Proving the ground-state spin of a seven-site cluster with 10 bonds as the repulsion varies

The seven sites have one orbital each, and the 10 bonds are 1–2–3–4–5–6, 1–4, 1–6, 2–4, 2–5 and 4–7. The Hamiltonian is H = −t Σ hᵢⱼ + U Σ nᵢ↑nᵢ↓, where hᵢⱼ = Σσ (c†ᵢσ cⱼσ + h.c.) hops along a bond. Here t = 1, so energies are in units of t.

E(S) is the finite model's lowest energy with six electrons and total spin S. Which spin is lowest at each point of 0.25 ≤ U ≤ 3?

Lower bounds are rounded down, intervals where the spin is proved are rounded inwards, and those that contain a crossing outwards. Percentages come from the printed intervals.

The one-electron levels are −3.273, −0.906, −0.307, 0, 0.652, 1.368 and 2.465, so six free electrons close a shell below a gap of 0.307. Values on a grid prove nothing in between, but each E is a minimum of functions linear in U, and so is concave. It therefore lies above the chord through any two lower bounds, between their points, and below the straight line ⟨H(U)⟩ of any one trial state, whose slope is that state's number of doubly occupied sites. The lower bounds below come from verified Cholesky factorizations (the numbers of multiplets are 490 for S = 0 and 588 for S = 1; 1.3 s in all), and the lines from the lowest state at each point, rounded upwards.

U | E(0) ≥ | line above E(0) | E(1) ≥ | line above E(1) | other spins ≥
0.25 | −8.6115 | −8.9626 + 1.4049U | −8.4012 | −8.658 + 1.0277U | −6.9511
0.8 | −7.8798 | −8.8843 + 1.2559U | −7.8672 | −8.5986 + 0.9145U | −6.6286
0.9 | −7.7746 | −8.5845 + 0.9001U | −7.7768 | −8.5815 + 0.8943U | −6.5728
1 | −7.6855 | −8.5663 + 0.881U | −7.6884 | −8.5625 + 0.8742U | −6.5178
1.2 | −7.5131 | −8.5247 + 0.8431U | −7.5175 | −8.5191 + 0.8349U | −6.4106
1.5 | −7.2686 | −8.4499 + 0.7877U | −7.2757 | −8.4421 + 0.7777U | −6.2563
1.75 | −7.0773 | −8.3773 + 0.7429U | −7.0870 | −8.3681 + 0.7321U | −6.1337
2 | −6.8970 | −8.2962 + 0.6997U | −6.9095 | −8.2866 + 0.6887U | −6.0164
2.5 | −6.5678 | −8.1139 + 0.6185U | −6.5856 | −8.1066 + 0.6085U | −5.7976
3 | −6.2772 | −7.9132 + 0.5454U | −6.2994 | −7.9121 + 0.5376U | −5.5987

The lines above E(0) from U = 0.25 and 0.8 meet at U ≈ 0.5255, at a height of −8.2243. The nearest rival chord, under E(1), is at −8.1337 there and clears both ends too, so S = 0 on that whole interval. Between U = 0.8 and 0.9, the chord under E(1) minus the line −8.8843 + 1.2559U above E(0) goes from 0.01238 to −0.02281, which gives S = 0 from 0.8 up to 0.83. Between U = 0.9 and 0.8, the chord under E(0) minus the line −8.5815 + 0.8943U above E(1) goes from 0.00203 to −0.01374, which gives S = 1 from 0.9 down to 0.89. The points were chosen one at a time, each near the middle of a long stretch that was still open. Using every interval's chords and the lines from its two ends, they decide this much:

point added | proved | share of the range left open
0.25 and 3 | S = 0 on (0.25, 0.57); S = 1 on (2.93, 3) | 86%
2 | S = 0 on (0.25, 0.63); S = 1 on (1.96, 2.17) and (2.74, 3) | 69%
1 | S = 0 on (0.25, 0.71); S = 1 on (1, 1.03), (1.88, 2.17) and (2.74, 3) | 62%
1.5 | S = 0 on (0.25, 0.71); S = 1 on (1, 1.06), (1.38, 1.7), (1.78, 2.17) and (2.74, 3) | 46%
2.5 | S = 0 on (0.25, 0.71); S = 1 on (1, 1.06), (1.38, 1.7) and (1.78, 3) | 25%
1.2 | S = 0 on (0.25, 0.71); S = 1 on (1, 1.7) and (1.78, 3) | 13%
0.8 | S = 0 on (0.25, 0.83); S = 1 on (0.98, 1.7) and (1.78, 3) | 8.4%
0.9 | S = 0 on (0.25, 0.83); S = 1 on (0.89, 1.7) and (1.78, 3) | 5.1%
1.75 | S = 0 on (0.25, 0.83); S = 1 on (0.89, 3) | 2.2%

The singlet and the triplet cross somewhere in 0.83 ≤ U ≤ 0.89. At U = 0.9 their lines' slopes are 0.9001 and 0.8943, so raising U favours the triplet.